Pairing of 4 active electrons in shells of a circular disc: quasi-spin bounds

The model keeps four levels at ε = 0, 0.9, 2, 2.4 (in model units), with room for Ω = 1, 2, 2, 1 time-reversed pairs. All 4 electrons are paired (seniority 0). With p_j pairs in level j, and S₊ = Σ S_j₊ creating a pair in any state,
H = 1.8 p₂ + 4 p₃ + 4.8 p₄ − G S₊S₋, G = 1.
Bound the lowest energy E in this sector.

After allowing for any numerical error, bounds are rounded outwards (lower ones down, upper ones up), and the terms that go into them to the safe side. Gaps come from the printed numbers, unless stated otherwise.

The levels are quasi-spins 1/2, 1, 1, 1/2, with S_j₊S_j₋ = p_j(Ω_j − p_j + 1). The Fermi sea p = (1, 1, 0, 0) gives E ≤ 1.8 − 1·(1·1 + 1·2) = −1.2. The total quasi-spin is ≤ 3, so its Casimir gives S₊S₋ ≤ 2·5 = 10 and E ≥ 1.8 − 1·10 = −8.2. The state φ that attains 10 fills each level to 1/3, and has energy (1/3)·16.4 − 10 ≤ −4.53.

Cauchy–Schwarz. With weights w = 0.27, 0.35, 0.26, 0.12 of sum 1, S₊S₋ ≤ Σ S_j₊S_j₋/w_j, so H ≥ Σ f_j(p_j) with convex f_j:
f₁ = −(1/0.27) p(2 − p), increments −3.70
f₂ = 1.8 p − (1/0.35) p(3 − p), increments −3.91, 1.80
f₃ = 4 p − (1/0.26) p(3 − p), increments −3.69, 4.00
f₄ = 4.8 p − (1/0.12) p(2 − p), increments −3.53
The 2 smallest increments end at −3.70 (next: −3.69) and give p = (1, 1, 0, 0), so E ≥ −3.704 − 3.915 + 0 + 0 ≥ −7.62.

Pair vibrations (RPA). Close the lowest level, with one pair and energy 0. Let b = S_j₋/√Ω_j above and S_j₊/√Ω_j below. Then b†b is at most the number of excitations and [b, b†] ≤ 1, so Bogoliubov's sum of squares for true bosons, if stable, still bounds H from below. Give the bosons the coupling 0.21, and bound the other 0.79 of G by the Casimir. The modes solve
1/z + 2/(1.8 − z) + 2/(4 − z) + 1/(4.8 − z) = 1/0.21.
At z = 1.109 the left side is at most 0.902 + 2.895 + 0.692 + 0.271 < 1/0.21, so this chemical potential is stable, and the root below that is ≤ 0.391. Its shift from the closed level gives the zero-point energy, and the extra pair counts at the chemical potential, so E ≥ 0 + 1.109 − (0.391 − 0) − 0.79·10 ≥ −7.19.

Two-level pieces. Write H as a sum of three pieces, each with one step of the spectrum and a share of G, so that E is at least the sum of their minima. With q pairs above level k, a piece is tridiagonal in q, for two quasi-spins that Perron–Frobenius makes maximal.
k | piece | quasi-spins | q | lowest ≥
1 | 1.8 q − 0.37 S₊S₋ | 1/2, 5/2 | 1 to 2 | −1.064
2 | 2.2 q − 0.56 S₊S₋ | 3/2, 3/2 | 0 to 2 | −3.962
3 | 0.8 q − 0.07 S₊S₋ | 5/2, 1/2 | 0 to 1 | −0.601
Piece 1 has diagonal (−0.42, 0.64) and off-diagonal −0.37·(√8). Shifted by 1.064, its pivots are 0.644, 0.0034 > 0.
Piece 2 has diagonal (−2.24, −1.16, 2.16) and off-diagonal −0.56·(√12, √12). Shifted by 3.962, its pivots are 1.72, 0.617, 0.019 > 0.
Piece 3 has diagonal (−0.56, 0.38) and off-diagonal −0.07·(√8). Shifted by 0.601, its pivots are 0.0410, 0.025 > 0.
Summing all three, E ≥ −5.627.

Barta. No off-diagonal element of H is positive, so E is at least the least local energy Hψ/ψ of any ψ > 0. With the amplitude Π x_j^p_j on each placement of the 2 pairs, Hψ/ψ = Σ 2ε_j p_j − G[2 + (Σ p_j/x_j)(Σ (Ω_j − p_j) x_j)]. For x = 1, 0.697, 0.498, 0.451, the five lowest of the 8 fillings p and the highest are
(0, 0, 2, 0): 8 − 1·(2 + 4.0161·2.845) ≥ −5.426
(0, 2, 0, 0): 3.6 − 1·(2 + 2.8695·2.447) ≥ −5.422
(1, 1, 0, 0): 1.8 − 1·(2 + 2.4348·2.144) ≥ −5.421
(0, 0, 1, 1): 8.8 − 1·(2 + 4.2254·2.892) ≥ −5.420
(0, 1, 1, 0): 5.8 − 1·(2 + 3.4428·2.646) ≥ −5.310
(1, 0, 0, 1): 4.8 − 1·(2 + 3.2173·2.39) ≥ −4.890
So E ≥ −5.426.

The projected BCS state (S₁₊ + 0.72 S₂₊ + 0.5 S₃₊ + 0.45 S₄₊)²|0⟩/2! has a squared norm of about 2.90, the t² coefficient of (1 + t) (1 + 0.5184 t)² (1 + 0.25 t)² (1 + 0.2025 t). It has ⟨p⟩ ≈ 0.600, 0.794, 0.429, 0.177 and, from unrounded values, Σ 2ε_j⟨p_j⟩ ≤ 3.99605 and ⟨S₊S₋⟩ ≥ 9.27994, so E ≤ 3.99605 − 1·9.27994 ≤ −5.2838. Barta's least and greatest local energies Hψ/ψ for a converged ψ > 0 (8 components, 10 ms) give −5.2855 ≤ E ≤ −5.2854, with ⟨p⟩ ≈ 0.601, 0.798, 0.427, 0.174. That upper bound is a gain of 4.0854 on the sea, of which this projected state misses 0.039%.

The column G = 1 gives the gap from each lower bound above to −5.2854, as a share of that gain. The other two use their own gains, and retuned, unrounded bounds.
method | G = 0.25 | G = 1 | G = 4 | time
Casimir | 463% | 71% | 14% | <1 ms
Cauchy–Schwarz | 254% | 57% | 33% | 30 ms
bosons | 135% | 47% | 10% | 70 ms
two-level pieces | 96% | 8.4% | 0.41% | 30 ms
Barta | 43% | 3.4% | 0.15% | 10 ms